# Turning a rounded numerical certificate into a proof: the π electrons of the molecule N=CO with its C–O bond stretched to 1.55 Å

The molecule CH₃NO (SMILES N=CO), with its C–O bond stretched from 1.33 to 1.55 Å. Bond lengths in Å: N–C 1.25. We keep 4 electrons in 3 atom-centred combinations of RHF/def2-SVP orbitals, and freeze the other 20. They are 1 = p(N), 2 = p(C), 3 = p(O).

H = Σ h_pq E_pq + ½ Σ (pq|rs) (E_pq E_rs − δ_qr E_ps), where E_pq = a†_p↑ a_q↑ + a†_p↓ a_q↓. It is defined by these rounded integrals, in units of 10 millihartree, with h_pq = h_qp and (pq|rs) = (qp|rs) = (rs|pq). Any others are zero.
h11 = −132, h22 = −136, h33 = −174, h12 = −15, h13 = 1, h23 = −8
(11|11) = 72, (11|22) = 36, (11|33) = 21, (22|22) = 63, (22|33) = 31, (33|33) = 78
(12|12) = 1
(11|12) = −1, (11|13) = 1, (11|23) = −1, (22|12) = −1, (22|23) = −1, (33|12) = −1, (33|13) = 1, (33|23) = −1

Proved bounds are rounded outwards, and the gaps between them come from the printed numbers. Means, estimates and other approximate numbers below are rounded one at a time, so a list of them can miss its exact total in the last digit, and one that shows as zero may just be small.

Let E be the lowest energy of 4 electrons with total spin 0. A numerical solver can find a sum of squares that nearly equals H − L, but its output is inexact, so it proves nothing as it stands. The aim is to repair it while giving up as little of L as possible. We keep very few digits here, so that the cost of each step shows.

## A trial state

H is small enough to diagonalize numerically, so we use the ground state and its energy to choose a short trial state, allowing up to nine configurations and 30 determinants in all. For an upper bound, mix these configurations, where |↑↓2⟩ means a†_1↑ a†_2↓ a†_3↑ a†_3↓ acting on the vacuum, and so on:
φ1 = |↑↓2⟩ − |↓↑2⟩
φ2 = |202⟩
φ3 = |022⟩
φ4 = |↑2↓⟩ − |↓2↑⟩
φ5 = |2↑↓⟩ − |2↓↑⟩
φ6 = |220⟩
The determinant |↑↓2⟩ has the energy −132 − 136 − 2·174 + 78 + 36 + 2·21 + 2·31 = −398. By the Slater–Condon rules, the lower triangle of ⟨φi|H + 398|φj⟩ is
φ1: 2
φ2: −36, 20
φ3: −36, 1, 43
φ4: 22, 0, 4, 74
φ5: −6, −22, 0, 36, 80
φ6: 0, 0, 0, 4, −22, 139
Take ψ = 50 φ1 + 43 φ2 + 26 φ3 − 13 φ4 + 13 φ5 + 2 φ6. Then ⟨ψ|H + 398|ψ⟩ = −225754 and ⟨ψ|ψ⟩ = 8205, so E ≤ −398 − 225754/8205 ≤ −425.51.

## The solver's answer

Let e_pqrs = E_pq E_rs − δ_qr E_ps, n_p = E_pp and T_pq = E_pq + E_qp, with numbers in place of subscripts, as in e1123, let N count the electrons, and let S² be the square of their total spin. P_pp = a_p↓ a_p↑ and P_pq = a_q↓ a_p↑ + a_p↓ a_q↑ remove singlet pairs. R_pq = (√2 a_q↑ a_p↑, a_q↓ a_p↑ + a_q↑ a_p↓, √2 a_q↓ a_p↓) removes a triplet pair. Products of vectors are summed over their components. We give the solver a small penalty, refined over three runs, that favours using fewer operators. Here we let the solver use only the P and R and their adjoints. The solver says that H − L ≈ Σ G_XY X†Y + Z, with L = −425.52, where
Z = (N − 4)(−20.7 + 18.8 n1 + 9.7 n2 − 7.4 n3 + 7.4 T12 − 4 T13 − 2.2 T23) + 11.6 S²
vanishes on the states in question. G should be positive semidefinite, which would make the first part a sum of squares. It has these blocks, shown by their lower triangles.

Block 1:
P11: 12.5
P22: 18.5, 27.5
P33: 1.7, 2.5, 0.2
P12: −10.2, −15.1, −1.4, 8.3
P13: 2.9, 4.3, 0.4, −2.3, 0.7
P23: −4.6, −6.8, −0.6, 3.7, −1.1, 1.7

Block 2:
P11†: 39.4
P22†: −17.5, 33.5
P33†: −1.7, −2.5, 109.9
P12†: 1.8, 6.8, 1.4, 4.7
P13†: 2.1, −4.3, 4.6, 3, 12.8
P23†: 4.6, 8, 1.9, −1.7, −3.1, 21.4

Block 3:
R12†: 0.4
R13†: 0.6, 1.9
R23†: −2, −4.2, 11.4

## What is wrong with it

First, the identity isn't exact. To find the error ε = H − L − Z − Σ G X†Y, put everything in normal order, using
P_pr†P_qs = e_pqrs + e_psrq, halved for each P with two equal indices
R_pr†R_qs = e_pqrs − e_psrq
The adjoints of P and R give the same two-electron terms, along with one-electron terms and constants from their commutators. An operator and its adjoint have the same mean in a real state, so we count them together. For example, here are a few coefficients in H, less those in Z and in each block that has them:
e1122: 36 − 22.7 − 8.3 − 4.7 − 0.4 = −0.1
e1123: −2 + 4.4 + 4.6 − 6 − 1.2 = −0.2
e1222: −2 − 14.8 + 30.2 − 13.6 = −0.2
e1231: 4.6 − 6 + 1.2 = −0.2
e2332: 11.6 − 1.7 − 21.4 + 11.4 = −0.1
Altogether,
ε = −0.08 + 0.2 E11 + 0.2 E12 + 0.1 E22 + 0.2 E23 − 0.2 E33 − 0.05 e1111 − 0.1 e1122 − 0.2 e1123 − 0.2 e1222 − 0.2 e1231 − 0.1 e2332 − 0.2 e2333 + 0.05 e3333

Second, an optimal G has eigenvalues at zero, and rounding pushes some of them below it. The blocks' lowest eigenvalues, rounded down and checked exactly, are −0.064, 0.008 and −0.004.

## The crudest repair

The mean of each E is at most 2 in size, and that of each e at most 4. Adding up the sizes of the coefficients gives ε ≥ −0.08 − 2·0.9 − 4·1.1 = −6.28. A block whose lowest eigenvalue is −η is at least −η Σ X†X, and each X†X is at most its largest eigenvalue:
block 1: Σ X†X ≤ 1 + 1 + 1 + 2 + 2 + 2 = 9
block 3: Σ X†X ≤ 6 + 6 + 6 = 18
So E ≥ −425.52 − 6.28 − 9·0.064 − 18·0.004 = −432.448.

## Using the number of pairs

That allows every term of ε to be as bad as the limits of 2 and 4 permit, all at once, although its mean in ψ is only about 0.04. A better way is to treat ε like a Hamiltonian. For a fixed number of particles it is a constant plus a sum over pairs, with its one-particle part shared among each particle's partners. So it is at least that constant, plus the number of singlet pairs times the lowest singlet eigenvalue of that two-particle matrix, and the same for triplets. Here the electrons form 3 singlet and 3 triplet pairs, and the 2 holes 1 and 0. With the eigenvalues rounded down,
by electrons, ε ≥ −0.08 − 3·0.222 − 3·0.04 = −0.866
by holes, ε ≥ −0.08 − 0.24 = −0.32

The same method applies to the sum of the terms −η Σ X†X, whose mean in ψ is about −0.30. By electrons, it is at least −0.072 − 3·0.112 + 3·0.008 = −0.384. By holes, it is at least −0.576 + 0.256 = −0.32. So E ≥ −425.52 − 0.32 − 0.32 = −426.16.

## Letting the pair blocks absorb the errors

An error only matters in the directions where G is nearly zero. Elsewhere G can absorb it for nothing. The blocks of P and R are themselves a two-particle matrix for electrons, and those of their adjoints are one for holes. So add ε, and the terms −η Σ X†X of all the other blocks, to one of these before taking its lowest eigenvalues.
With block 1, by electrons, the sum is at least −0.152 − 3·0.147 − 3·0.032 = −0.689.
With blocks 2 and 3, by holes, the sum is at least −0.656 + 0.408 = −0.248.
So E ≥ −425.52 − 0.248 = −425.768.
We try the remaining repairs only by holes.

## Raising only the cheap diagonal entries

Adding η to every diagonal entry of a block costs η times the mean of Σ X†X. It may be cheaper to raise only the entries that its negative directions need, and among those to prefer an X†X with a small mean in ψ.
In block 1 the means are about 0.27, 0.12, 0.92, 1.30, 1.18 and 0.90. Adding 0.04 for P11, 0.08 for P33, 0.08 for P12, 0.06 for P13 and 0.03 for P23 makes it positive.
With these in place of the terms in η, the sum by holes is at least −0.54 + 0.306 = −0.234. So E ≥ −425.52 − 0.234 = −425.754.

## Writing out the squares instead

Another way to make a block positive is to write it as explicit squares. Complete the square on its largest diagonal entry, round the coefficients, and repeat until only rounding errors are left. Squares are positive however they are rounded, and what is left of the block joins ε.
block 1: 27.5|P22 + 0.67 P11 + 0.09 P33 − 0.55 P12 + 0.16 P13 − 0.25 P23|² + 0.16|P11 + 0.27 P33 − 0.43 P12 − 0.31 P13 + 0.04 P23|²
With no terms in η, the sum by holes is then at least −0.292596 + 0.239 = −0.053596. So E ≥ −425.52 − 0.053596 = −425.573596.

## What each repair costs

| repair | loss from L, in millihartree |
| --- | --- |
| adding up the sizes | 69.3 |
| counting pairs | 6.40 |
| absorbing the errors | 2.48 |
| raising only the cheap entries | 2.34 |
| writing out the squares | 0.536 |

## Result

So, rounding outwards, −425.58 ≤ E ≤ −425.51 is proved for this Hamiltonian. The window is 0.07 wide (about 0.70 millihartree). Diagonalizing in floating point gives E ≈ −425.52, which isn't part of the proof.

# The same method for one N–Cl σ bond and one lone pair of the molecule C=NCl

The molecule CH₂ClN (SMILES C=NCl). Bond lengths in Å: N–Cl 1.71. We keep 4 electrons in 3 atom-centred combinations of RHF/6-31G orbitals, and freeze the other 28. They are 1 = sp(N), 2 = sp(N→Cl), 3 = sp(Cl→N).

H = Σ h_pq E_pq + ½ Σ (pq|rs) (E_pq E_rs − δ_qr E_ps), where E_pq = a†_p↑ a_q↑ + a†_p↓ a_q↓. It is defined by these rounded integrals, in units of 5 millihartree, with h_pq = h_qp and (pq|rs) = (qp|rs) = (rs|pq). Any others are zero.
h11 = −462, h22 = −467, h33 = −331, h12 = −39, h13 = −25, h23 = −69
(11|11) = 157, (11|22) = 131, (11|33) = 64, (22|22) = 171, (22|33) = 83, (33|33) = 122
(12|12) = 14, (13|13) = 1, (23|23) = 3
(11|12) = 2, (11|13) = 5, (11|23) = −2, (22|12) = 11, (22|13) = 3, (22|23) = 1, (33|12) = 8, (33|13) = −3, (33|23) = 5
(12|13) = −1, (12|23) = 2

Let E be the lowest energy of 4 electrons with total spin 0.

## A trial state

H is small enough to diagonalize numerically, so we use the ground state and its energy to choose a short trial state, allowing up to nine configurations and 30 determinants in all. For an upper bound, mix these configurations, where |2↑↓⟩ means a†_1↑ a†_1↓ a†_2↑ a†_3↓ acting on the vacuum, and so on:
φ1 = |2↑↓⟩ − |2↓↑⟩
φ2 = |202⟩
φ3 = |220⟩
φ4 = |022⟩
φ5 = |↑↓2⟩ − |↓↑2⟩
The determinant |2↑↓⟩ has the energy −2·462 − 467 − 331 + 157 + 2·131 + 2·64 + 83 − 14 − 1 = −1107. By the Slater–Condon rules, the lower triangle of ⟨φi|H + 1107|φj⟩ is
φ1: 6
φ2: −134, 54
φ3: −142, 3, 73
φ4: 2, 14, 1, 130
φ5: 48, −42, 0, −24, 146
Take ψ = 50 φ1 + 41 φ2 + 39 φ3 − 3 φ4 − 2 φ5. Then ⟨ψ|H + 1107|ψ⟩ = −882323 and ⟨ψ|ψ⟩ = 8219, so E ≤ −1107 − 882323/8219 ≤ −1214.35.

## The solver's answer

S_pq = ½ a_p† σ a_q, with σ the Pauli matrices, is a spin vector. The solver says that H − L ≈ Σ G_XY X†Y + Z, with L = −1214.41, where
Z = (N − 4)(−250.2 + 48.9 n1 + 84.9 n2 + 46.4 n3 + 8.9 T12 + 4.8 T13 + 0.7 T23) + 10.5 S²
vanishes on the states in question. G should be positive semidefinite, which would make the first part a sum of squares. It has these blocks, shown by their lower triangles.

Block 1:
P11†: 73.7
P22†: 19.7, 5.3
P33†: 16.6, 4.4, 3.7
P12†: −5.2, −1.4, −1.2, 0.4
P13†: 0.9, 0.2, 0.2, −0.1, 0
P23†: 11.7, 3.1, 2.6, −0.8, 0.1, 1.9

Block 2:
R12†: 0.3
R13†: −0.5, 1
R23†: −2.3, 4.4, 19.8

Block 3:
n1: 0.8
E12: −2.8, 22.6
E13: −3, −1.8, 23.1
E21: 0.9, −2.7, −3.6, 1
n2: 0.9, 2.7, −5, 0, 23.3
E23: −1.4, 0, 6.8, −0.8, −18.8, 15.7
E31: 1, −3.6, −3.2, 1, 1.2, −1.8, 1.1
E32: 0.6, 3.1, −4, −0.1, 19.4, −15.5, 0.8, 16.2
n3: −1.7, −0.1, 7.9, −0.8, −24.7, 20.5, −2.1, −20.4, 26.8

Block 4:
S11: 0.1
S12: −0.1, 0.1
S13: −1.7, 1.8, 46.2
S21: −0.2, 0.3, 7.1, 1.1
S22: −1.2, 0.3, −4.1, −1.3, 23.3
S23: 0.6, 0.1, 10.9, 2.2, −18.5, 16
S31: −0.1, 0.2, 6.2, 1, −2.5, 2.9, 1
S32: −0.8, 0, −12.1, −2.5, 23.1, −19.7, −3.5, 24.4
S33: −0.1, 0.4, 15.6, 2.6, −9.7, 10, 2.8, −12.1, 8.3

## What is wrong with it

First, the identity isn't exact. To find the error ε = H − L − Z − Σ G X†Y, put everything in normal order, using
P_pr†P_qs = e_pqrs + e_psrq, halved for each P with two equal indices
R_pr†R_qs = e_pqrs − e_psrq
E_qp†E_rs = e_pqrs + δ_qr E_ps
S_qp†S_rs = ¾ δ_qr E_ps − ¼ e_pqrs − ½ e_psrq
For example, here are a few coefficients in H, less those in Z and in each block that has them:
e1111: 78.5 − 41.025 − 36.85 − 0.8 + 0.075 = −0.1
e1123: −4 − 1.4 + 0.2 + 1 + 1.6 + 2.7 = 0.1
e1221: 14 + 10.5 − 0.4 + 0.3 − 23.6 − 0.9 = −0.1
e2332: 3 + 10.5 − 1.9 + 19.8 − 31.9 + 0.4 = −0.1
e3333: 61 − 38.525 − 1.85 − 26.8 + 6.225 = 0.05
Altogether,
ε = −0.29 + 0.475 E11 + 0.15 E12 + 0.05 E13 − 0.025 E22 − 0.4 E23 + 0.05 E33 − 0.1 e1111 − 0.05 e1112 − 0.1 e1113 − 0.05 e1122 + 0.1 e1123 − 0.1 e1133 + 0.15 e1212 − 0.05 e1213 − 0.1 e1221 + 0.1 e1222 + 0.1 e1223 + 0.2 e1232 − 0.1 e1233 + 0.1 e1313 − 0.1 e1322 + 0.2 e1323 + 0.1 e1332 + 0.1 e2223 + 0.05 e2323 − 0.1 e2332 + 0.05 e2333 + 0.05 e3333

Second, an optimal G has eigenvalues at zero, and rounding pushes some of them below it. The blocks' lowest eigenvalues, rounded down and checked exactly, are −0.09, 0.014, −0.11 and −0.075.

## The crudest repair

Adding up the sizes of the coefficients gives ε ≥ −0.29 − 2·1.15 − 4·2.15 = −11.19. A block whose lowest eigenvalue is −η is at least −η Σ X†X, and each X†X is at most its largest eigenvalue:
block 1: Σ X†X ≤ 1 + 1 + 1 + 2 + 2 + 2 = 9
block 3: Σ X†X ≤ 4 + 2 + 2 + 2 + 4 + 2 + 2 + 2 + 4 = 24
block 4: Σ X†X ≤ 0.75 + 1.5 + 1.5 + 1.5 + 0.75 + 1.5 + 1.5 + 1.5 + 0.75 = 11.25
So E ≥ −1214.41 − 11.19 − 9·0.09 − 24·0.11 − 11.25·0.075 = −1229.89375.

## Using the number of pairs

That allows every term of ε to be as bad as the limits of 2 and 4 permit, all at once, although its mean in ψ is only about 0.13. A better way is to treat ε like a Hamiltonian. Here the electrons form 3 singlet and 3 triplet pairs, and the 2 holes 1 and 0. With the eigenvalues rounded down,
by electrons, ε ≥ −0.29 − 3·0.249 + 3·0.002 = −1.031
by holes, ε ≥ 0.41 − 0.509 = −0.099

The same method applies to the sum of the terms −η Σ X†X, whose mean in ψ is about −1.69. By electrons, it is at least −0.81 − 3·0.44 + 3·0.105 = −1.815. By holes, it is at least −1.32 − 0.405 = −1.725. So E ≥ −1214.41 − 0.099 − 1.725 = −1216.234.

## Letting the pair blocks absorb the errors

The blocks of P and R are themselves a two-particle matrix for electrons, and those of their adjoints are one for holes. So add ε, and the terms −η Σ X†X of all the other blocks, to one of these before taking its lowest eigenvalues.
With blocks 1 and 2, by holes, the sum is at least −0.91 − 0.67 = −1.58.
So E ≥ −1214.41 − 1.58 = −1215.99.

## Raising only the cheap diagonal entries

In block 3 the means are about 3.99, 0.00, 0.00, 1.02, 1.35, 1.63, 0.98, 1.59 and 1.43. Adding 0.08 for n1, 0.15 for E21, 0.04 for n2, 0.11 for E23, 0.18 for E31, 0.01 for E32 and 0.06 for n3 makes it positive.
In block 4 the means are about 0.00, 0.00, 0.00, 0.76, 0.46, 0.31, 0.73, 0.28 and 0.46. Adding 0.15 for S11, 0.11 for S12, 0.36 for S13, 0.04 for S21, 0.05 for S23, 0.03 for S31 and 0.04 for S32 makes it positive.
With these in place of the terms in η, the sum by holes is at least −0.31 − 0.879 = −1.189. So E ≥ −1214.41 − 1.189 = −1215.599.

## Writing out the squares instead

block 3: 26.8|n3 − 0.06 n1 + 0.29 E13 − 0.03 E21 − 0.92 n2 + 0.76 E23 − 0.08 E31 − 0.76 E32|² + 22.6|E12 − 0.12 n1 − 0.08 E13 − 0.12 E21 + 0.12 n2 − 0.16 E31 + 0.14 E32|² + 20.7|E13 − 0.13 n1 − 0.17 E21 + 0.11 n2 + 0.04 E23 − 0.14 E31 + 0.1 E32|² + 0.19|E23 − 0.38 n1 − 0.26 E21 − 0.81 n2 − 0.29 E31 − 0.55 E32|²
block 4: 46.2|S13 − 0.04 S11 + 0.04 S12 + 0.15 S21 − 0.09 S22 + 0.24 S23 + 0.13 S31 − 0.26 S32 + 0.34 S33|² + 22.9|S22 − 0.06 S11 + 0.02 S12 − 0.03 S21 − 0.76 S23 − 0.09 S31 + 0.96 S32 − 0.36 S33|² + 0.17|S32 + 0.22 S11 + 0.24 S12 − 0.22 S21 − 0.63 S23 + 0.23 S31 − 0.59 S33|²
With no terms in η, the sum by holes is then at least −1.142236 − 0.087 = −1.229236. So E ≥ −1214.41 − 1.229236 = −1215.639236.

## What each repair costs

| repair | loss from L, in millihartree |
| --- | --- |
| adding up the sizes | 77.4 |
| counting pairs | 9.12 |
| absorbing the errors | 7.90 |
| raising only the cheap entries | 5.95 |
| writing out the squares | 6.15 |

## Result

So, rounding outwards, −1215.60 ≤ E ≤ −1214.35 is proved for this Hamiltonian. The window is 1.25 wide (about 6.3 millihartree). Diagonalizing in floating point gives E ≈ −1214.41, which isn't part of the proof.

# The same method for one N–Cl σ bond and one lone pair of the molecule C=NCl with its N–Cl bond stretched to 1.95 Å

The molecule CH₂ClN (SMILES C=NCl), with its N–Cl bond stretched from 1.71 to 1.95 Å. We keep 4 electrons in 3 atom-centred combinations of RHF/6-31G orbitals, and freeze the other 28. They are 1 = sp(N), 2 = p(N→Cl), 3 = p(Cl→N).

H = Σ h_pq E_pq + ½ Σ (pq|rs) (E_pq E_rs − δ_qr E_ps), where E_pq = a†_p↑ a_q↑ + a†_p↓ a_q↓. It is defined by these rounded integrals, in units of 5 millihartree, with h_pq = h_qp and (pq|rs) = (qp|rs) = (rs|pq). Any others are zero.
h11 = −457, h22 = −424, h33 = −301, h12 = −34, h13 = −22, h23 = −41
(11|11) = 158, (11|22) = 132, (11|33) = 59, (22|22) = 157, (22|33) = 70, (33|33) = 114
(12|12) = 17, (13|13) = 1, (23|23) = 2
(11|13) = 3, (11|23) = −3, (22|12) = 10, (22|13) = 2, (22|23) = −2, (33|12) = 9, (33|13) = −2, (33|23) = 2
(12|13) = −1, (12|23) = 2

Let E be the lowest energy of 4 electrons with total spin 0.

## A trial state

H is small enough to diagonalize numerically, so we use the ground state and its energy to choose a short trial state, allowing up to nine configurations and 30 determinants in all. For an upper bound, mix these configurations, where |2↑↓⟩ means a†_1↑ a†_1↓ a†_2↑ a†_3↓ acting on the vacuum, and so on:
φ1 = |2↑↓⟩ − |2↓↑⟩
φ2 = |202⟩
φ3 = |220⟩
φ4 = |022⟩
φ5 = |↑↓2⟩ − |↓↑2⟩
The determinant |2↑↓⟩ has the energy −2·457 − 424 − 301 + 158 + 2·132 + 2·59 + 70 − 17 − 1 = −1047. By the Slater–Condon rules, the lower triangle of ⟨φi|H + 1047|φj⟩ is
φ1: 4
φ2: −88, 37
φ3: −96, 2, 94
φ4: 2, 17, 1, 144
φ5: 46, −32, 0, −12, 164
Take ψ = 50 φ1 + 42 φ2 + 30 φ3 − 4 φ4 − 3 φ5. Then ⟨ψ|H + 1047|ψ⟩ = −501688 and ⟨ψ|ψ⟩ = 7698, so E ≤ −1047 − 501688/7698 ≤ −1112.17.

## The solver's answer

The solver says that H − L ≈ Σ G_XY X†Y + Z, with L = −1112.22, where
Z = (N − 4)(−232.5 + 63.1 n1 + 64.3 n2 + 34.2 n3 + 11.7 T12 + 5.7 T13 − 4.3 T23) + 1.9 S²
vanishes on the states in question. G should be positive semidefinite, which would make the first part a sum of squares. It has these blocks, shown by their lower triangles.

Block 1:
P11†: 33.9
P22†: 17.4, 8.9
P33†: 21.2, 10.9, 13.3
P12†: −11.4, −5.8, −7.1, 3.8
P13†: −0.7, −0.4, −0.4, 0.2, 0
P23†: 11.3, 5.8, 7.1, −3.8, −0.2, 3.8

Block 2:
R12†: 0.3
R13†: −0.5, 0.9
R23†: −2.4, 3.9, 17.3

Block 3:
n1: 0.6
E12: −0.9, 14
E13: −2.9, −4, 20.8
E21: 0.6, −0.7, −3.1, 0.6
n2: 0.9, 3.1, −4.9, 0.3, 17.1
E23: −0.9, −1.4, 5.1, −0.6, −10.7, 7
E31: 0.7, −1.6, −2.8, 0.6, 1.5, −1.3, 0.8
E32: 0.7, 3.6, −4.3, 0.1, 15, −9.3, 1.2, 13.3
n3: −1.5, −2.3, 7.7, −0.8, −18.5, 11.9, −2.2, −16.1, 20.4

Block 4:
S11: 0.3
S12: −0.1, 0.3
S13: −0.5, −4.3, 68.6
S21: 0, −0.7, 10.8, 1.8
S22: −1.3, 1.1, −9.7, −2.1, 7.9
S23: 0.4, −0.8, 10.5, 1.8, −3.6, 2.3
S31: 0.2, −0.7, 9.7, 1.6, −2.6, 1.9, 1.6
S32: −2.2, 2, −18.9, −4, 14, −6.6, −4.8, 25
S33: 0.3, −1.1, 14.7, 2.5, −4, 2.9, 2.4, −7.4, 3.7

## What is wrong with it

First, the identity isn't exact.
For example, here are a few coefficients in H, less those in Z and in each block that has them:
e1113: 6 − 11.4 + 1.4 + 4.4 − 0.45 = −0.05
e1221: 17 + 1.9 − 3.8 + 0.3 − 14.6 − 0.775 = 0.025
e1233: 18 − 23.4 + 0.4 − 7.8 + 6.2 + 6.4 = −0.2
e1331: 1 + 1.9 + 0.9 − 21.6 + 17.85 = 0.05
e2332: 2 + 1.9 − 3.8 + 17.3 − 20.3 + 2.825 = −0.075
Altogether,
ε = −0.08 − 0.1 E11 + 0.1 E12 + 0.65 E13 − 0.025 E22 − 0.05 E23 + 0.225 E33 − 0.15 e1112 − 0.05 e1113 + 0.05 e1122 − 0.05 e1212 − 0.05 e1213 + 0.025 e1221 − 0.1 e1222 + 0.25 e1231 + 0.2 e1232 − 0.2 e1233 − 0.05 e1313 − 0.15 e1322 − 0.1 e1323 + 0.05 e1331 − 0.15 e1332 + 0.05 e1333 − 0.2 e2323 − 0.075 e2332 + 0.05 e2333 − 0.05 e3333

Second, an optimal G has eigenvalues at zero, and rounding pushes some of them below it. The blocks' lowest eigenvalues, rounded down and checked exactly, are −0.078, −0.053, −0.079 and −0.084.

## The crudest repair

Adding up the sizes of the coefficients gives ε ≥ −0.08 − 2·1.15 − 4·2.05 = −10.58. A block whose lowest eigenvalue is −η is at least −η Σ X†X, and each X†X is at most its largest eigenvalue:
block 1: Σ X†X ≤ 1 + 1 + 1 + 2 + 2 + 2 = 9
block 2: Σ X†X ≤ 6 + 6 + 6 = 18
block 3: Σ X†X ≤ 4 + 2 + 2 + 2 + 4 + 2 + 2 + 2 + 4 = 24
block 4: Σ X†X ≤ 0.75 + 1.5 + 1.5 + 1.5 + 0.75 + 1.5 + 1.5 + 1.5 + 0.75 = 11.25
So E ≥ −1112.22 − 10.58 − 9·0.078 − 18·0.053 − 24·0.079 − 11.25·0.084 = −1127.297.

## Using the number of pairs

That allows every term of ε to be as bad as the limits of 2 and 4 permit, all at once, although its mean in ψ is only about −0.40. A better way is to treat ε like a Hamiltonian. Here the electrons form 3 singlet and 3 triplet pairs, and the 2 holes 1 and 0. With the eigenvalues rounded down,
by electrons, ε ≥ −0.08 − 3·0.436 − 3·0.149 = −1.835
by holes, ε ≥ 0.22 − 0.838 = −0.618

The same method applies to the sum of the terms −η Σ X†X, whose mean in ψ is about −1.33. By electrons, it is at least −1.656 − 3·0.104 + 3·0.178 = −1.434. By holes, it is at least −0.948 − 0.408 = −1.356. So E ≥ −1112.22 − 0.618 − 1.356 = −1114.194.

## Letting the pair blocks absorb the errors

The blocks of P and R are themselves a two-particle matrix for electrons, and those of their adjoints are one for holes. So add ε, and the terms −η Σ X†X of all the other blocks, to one of these before taking its lowest eigenvalues.
With blocks 1 and 2, by holes, the sum is at least −0.728 − 0.976 = −1.704.
So E ≥ −1112.22 − 1.704 = −1113.924.

## Raising only the cheap diagonal entries

In block 3 the means are about 3.98, 0.01, 0.01, 1.11, 1.13, 1.76, 0.88, 1.53 and 1.58. Adding 0.04 for n1, 0.16 for E21, 0.09 for n2, 0.07 for E23, 0.06 for E31 and 0.1 for n3 makes it positive.
In block 4 the means are about 0.00, 0.00, 0.00, 0.83, 0.49, 0.35, 0.66, 0.18 and 0.49. Adding 0.05 for S11, 0.13 for S12, 0.01 for S21, 0.1 for S23, 0.05 for S31 and 0.1 for S33 makes it positive.
With these in place of the terms in η, the sum by holes is at least −0.7 − 0.716 = −1.416. So E ≥ −1112.22 − 1.416 = −1113.636.

## Writing out the squares instead

block 3: 20.8|E13 − 0.14 n1 − 0.19 E12 − 0.15 E21 − 0.24 n2 + 0.25 E23 − 0.13 E31 − 0.21 E32 + 0.37 n3|² + 17.6|n3 − 0.02 n1 − 0.05 E12 + 0.02 E21 − 0.95 n2 + 0.57 E23 − 0.07 E31 − 0.83 E32|² + 13.2|E12 − 0.11 n1 − 0.1 E21 + 0.1 n2 + 0.01 E23 − 0.16 E31 + 0.15 E32|²
block 4: 68.6|S13 − 0.01 S11 − 0.06 S12 + 0.16 S21 − 0.14 S22 + 0.15 S23 + 0.14 S31 − 0.28 S32 + 0.21 S33|² + 19.6|S32 − 0.12 S11 + 0.04 S12 − 0.05 S21 + 0.58 S22 − 0.19 S23 − 0.11 S31 − 0.17 S33|²
With no terms in η, the sum by holes is then at least −0.25696 − 0.525 = −0.78196. So E ≥ −1112.22 − 0.78196 = −1113.00196.

## What each repair costs

| repair | loss from L, in millihartree |
| --- | --- |
| adding up the sizes | 75.4 |
| counting pairs | 9.87 |
| absorbing the errors | 8.52 |
| raising only the cheap entries | 7.08 |
| writing out the squares | 3.91 |

## Result

So, rounding outwards, −1113.01 ≤ E ≤ −1112.17 is proved for this Hamiltonian. The window is 0.84 wide (about 4.2 millihartree). Diagonalizing in floating point gives E ≈ −1112.22, which isn't part of the proof.

# The same method for one N–Cl σ bond and one lone pair of the molecule C=NCl with its N–Cl bond stretched to 3.85 Å

The molecule CH₂ClN (SMILES C=NCl), with its N–Cl bond stretched from 1.71 to 3.85 Å. We keep 4 electrons in 3 atom-centred combinations of RHF/6-31G orbitals, and freeze the other 28. They are 1 = sp(N), 2 = p(N→Cl), 3 = p(Cl→N).

H = Σ h_pq E_pq + ½ Σ (pq|rs) (E_pq E_rs − δ_qr E_ps), where E_pq = a†_p↑ a_q↑ + a†_p↓ a_q↓. It is defined by these rounded integrals, in units of 5 millihartree, with h_pq = h_qp and (pq|rs) = (qp|rs) = (rs|pq). Any others are zero.
h11 = −411, h22 = −328, h33 = −202, h12 = −5, h13 = −1, h23 = −2
(11|11) = 158, (11|22) = 130, (11|33) = 31, (22|22) = 137, (22|33) = 30, (33|33) = 97
(12|12) = 20
(11|23) = −3, (22|12) = 1, (22|23) = −3, (33|12) = 3, (33|23) = −1
(12|13) = −1

Let E be the lowest energy of 4 electrons with total spin 0.

## A trial state

H is small enough to diagonalize numerically, so we use the ground state and its energy to choose a short trial state, allowing up to nine configurations and 30 determinants in all. For an upper bound, mix these configurations, where |2↑↓⟩ means a†_1↑ a†_1↓ a†_2↑ a†_3↓ acting on the vacuum, and so on:
φ1 = |2↑↓⟩ − |2↓↑⟩
φ2 = |202⟩
φ3 = |220⟩
φ4 = |022⟩
The determinant |2↑↓⟩ has the energy −2·411 − 328 − 202 + 158 + 2·130 + 2·31 + 30 − 20 = −862. By the Slater–Condon rules, the lower triangle of ⟨φi|H + 862|φj⟩ is
φ1: 0
φ2: −16, 15
φ3: −20, 0, 159
φ4: 2, 20, 0, 156
Take ψ = 50 φ1 + 40 φ2 + 6 φ3 − 6 φ4. Then ⟨ψ|H + 862|ψ⟩ = −51460 and ⟨ψ|ψ⟩ = 6672, so E ≤ −862 − 51460/6672 ≤ −869.71.

## The solver's answer

The solver says that H − L ≈ Σ G_XY X†Y + Z, with L = −869.75, where
Z = (N − 4)(−177.5 + 59.2 n1 + 47.3 n2 + 8.1 n3 + 3.1 T12 + 0.6 T13 − 6.9 T23) − 14.9 S²
vanishes on the states in question. G should be positive semidefinite, which would make the first part a sum of squares. It has these blocks, shown by their lower triangles.

Block 1:
P11†: 17.2
P22†: 18.1, 20.3
P33†: 12.2, 5.7, 58.4
P12†: −3.2, −2.1, −2.3, 11
P13†: −0.3, −0.4, 0.2, 0.1, 0
P23†: 7, 7.5, 5.1, −0.6, −0.1, 2.9

Block 2:
R12†: 6
R13†: 0.6, 0.1

Block 3:
n1: 0
E12: 0, 0.5
E13: −0.2, −1.8, 7
E21: 0, 0.2, −0.8, 0.1
E23: 0, 0, 0.1, 0, 0
E31: 0, 0.1, −0.5, 0.1, 0, 0
n3: 0, 0, 0.1, 0, 0, 0, 0

Block 4:
S11: 0
S12: 0, 0.7
S13: 0.2, −8, 87.1
S21: 0, −1, 10.4, 1.3
S22: 0.1, 0.2, −1.5, −0.2, 0.3
S23: 0.1, −0.1, 1.1, 0.1, 0.2, 0.2
S31: 0, −0.7, 7.5, 0.9, −0.2, 0, 0.7
S32: 1.1, 0.7, −3.1, −0.5, 4.5, 3.8, −1.3, 71.5
S33: 0, −0.1, 1.2, 0.1, −0.1, 0, 0.1, −1.1, 0

## What is wrong with it

First, the identity isn't exact.
For example, here are a few coefficients in H, less those in Z and in each block that has them:
e1123: −6 + 13.8 − 0.2 − 1.2 − 6.5 = −0.1
e1221: 20 − 14.9 − 11 + 6 − 0.6 + 0.6 = 0.1
e1231: −2 − 0.2 + 1.2 + 3.4 − 2.35 = 0.05
e2222: 68.5 − 58.475 − 10.15 + 0.225 = 0.1
e2333: −2 + 13.8 − 10.2 − 1.65 = −0.05
Altogether,
ε = −0.55 + 0.175 E11 + 0.05 E12 − 0.1 E22 + 0.55 E23 + 0.1 E33 + 0.025 e1111 + 0.2 e1112 + 0.1 e1113 + 0.1 e1122 − 0.1 e1123 + 0.05 e1133 − 0.05 e1213 + 0.1 e1221 − 0.1 e1223 + 0.05 e1231 − 0.1 e1232 − 0.2 e1233 + 0.05 e1313 − 0.05 e1322 − 0.05 e1323 + 0.15 e1331 − 0.1 e1332 + 0.15 e1333 + 0.1 e2222 − 0.15 e2223 + 0.05 e2233 + 0.025 e2332 − 0.05 e2333 + 0.025 e3333

Second, an optimal G has eigenvalues at zero, and rounding pushes some of them below it. The blocks' lowest eigenvalues, rounded down and checked exactly, are −0.056, 0.039, −0.076 and −0.094.

## The crudest repair

Adding up the sizes of the coefficients gives ε ≥ −0.55 − 2·0.975 − 4·2.125 = −11. A block whose lowest eigenvalue is −η is at least −η Σ X†X, and each X†X is at most its largest eigenvalue:
block 1: Σ X†X ≤ 1 + 1 + 1 + 2 + 2 + 2 = 9
block 3: Σ X†X ≤ 4 + 2 + 2 + 2 + 2 + 2 + 4 = 18
block 4: Σ X†X ≤ 0.75 + 1.5 + 1.5 + 1.5 + 0.75 + 1.5 + 1.5 + 1.5 + 0.75 = 11.25
So E ≥ −869.75 − 11 − 9·0.056 − 18·0.076 − 11.25·0.094 = −883.6795.

## Using the number of pairs

That allows every term of ε to be as bad as the limits of 2 and 4 permit, all at once, although its mean in ψ is only about 0.14. A better way is to treat ε like a Hamiltonian. Here the electrons form 3 singlet and 3 triplet pairs, and the 2 holes 1 and 0. With the eigenvalues rounded down,
by electrons, ε ≥ −0.55 − 3·0.088 − 3·0.037 = −0.925
by holes, ε ≥ 0.35 − 0.717 = −0.367

The same method applies to the sum of the terms −η Σ X†X, whose mean in ψ is about −1.12. By electrons, it is at least −0.504 − 3·0.304 − 3·0.008 = −1.44. By holes, it is at least −0.608 − 0.642 = −1.25. So E ≥ −869.75 − 0.367 − 1.25 = −871.367.

## Letting the pair blocks absorb the errors

The blocks of P and R are themselves a two-particle matrix for electrons, and those of their adjoints are one for holes. So add ε, and the terms −η Σ X†X of all the other blocks, to one of these before taking its lowest eigenvalues.
With blocks 1 and 2, by holes, the sum is at least −0.258 − 0.808 = −1.066.
So E ≥ −869.75 − 1.066 = −870.816.

## Raising only the cheap diagonal entries

In block 3 the means are about 3.98, 0.01, 0.01, 1.23, 1.98, 0.76 and 1.73. Adding 0.04 for n1, 0.46 for E12, 0.05 for E21, 0.03 for E23, 0.07 for E31 and 0.03 for n3 makes it positive.
In block 4 the means are about 0.00, 0.01, 0.01, 0.92, 0.56, 0.36, 0.57, 0.01 and 0.56. Adding 0.15 for S11, 0.11 for S12, 0.02 for S21, 0.06 for S22, 0.11 for S23, 0.02 for S31 and 0.09 for S33 makes it positive.
With these in place of the terms in η, the sum by holes is at least 0.07 − 1.13 = −1.06. So E ≥ −869.75 − 1.06 = −870.81.

## Writing out the squares instead

block 3: 7|E13 − 0.03 n1 − 0.26 E12 − 0.11 E21 + 0.01 E23 − 0.07 E31 + 0.01 n3|²
block 4: 87.1|S13 − 0.09 S12 + 0.12 S21 − 0.02 S22 + 0.01 S23 + 0.09 S31 − 0.04 S32 + 0.01 S33|² + 71.4|S32 + 0.02 S11 + 0.01 S12 + 0.06 S22 + 0.05 S23 − 0.01 S31 − 0.01 S33|²
With no terms in η, the sum by holes is then at least 0.3388 − 0.821 = −0.4822. So E ≥ −869.75 − 0.4822 = −870.2322.

## What each repair costs

| repair | loss from L, in millihartree |
| --- | --- |
| adding up the sizes | 69.6 |
| counting pairs | 8.09 |
| absorbing the errors | 5.33 |
| raising only the cheap entries | 5.30 |
| writing out the squares | 2.41 |

## Result

So, rounding outwards, −870.24 ≤ E ≤ −869.71 is proved for this Hamiltonian. The window is 0.53 wide (about 2.6 millihartree). Diagonalizing in floating point gives E ≈ −869.75, which isn't part of the proof.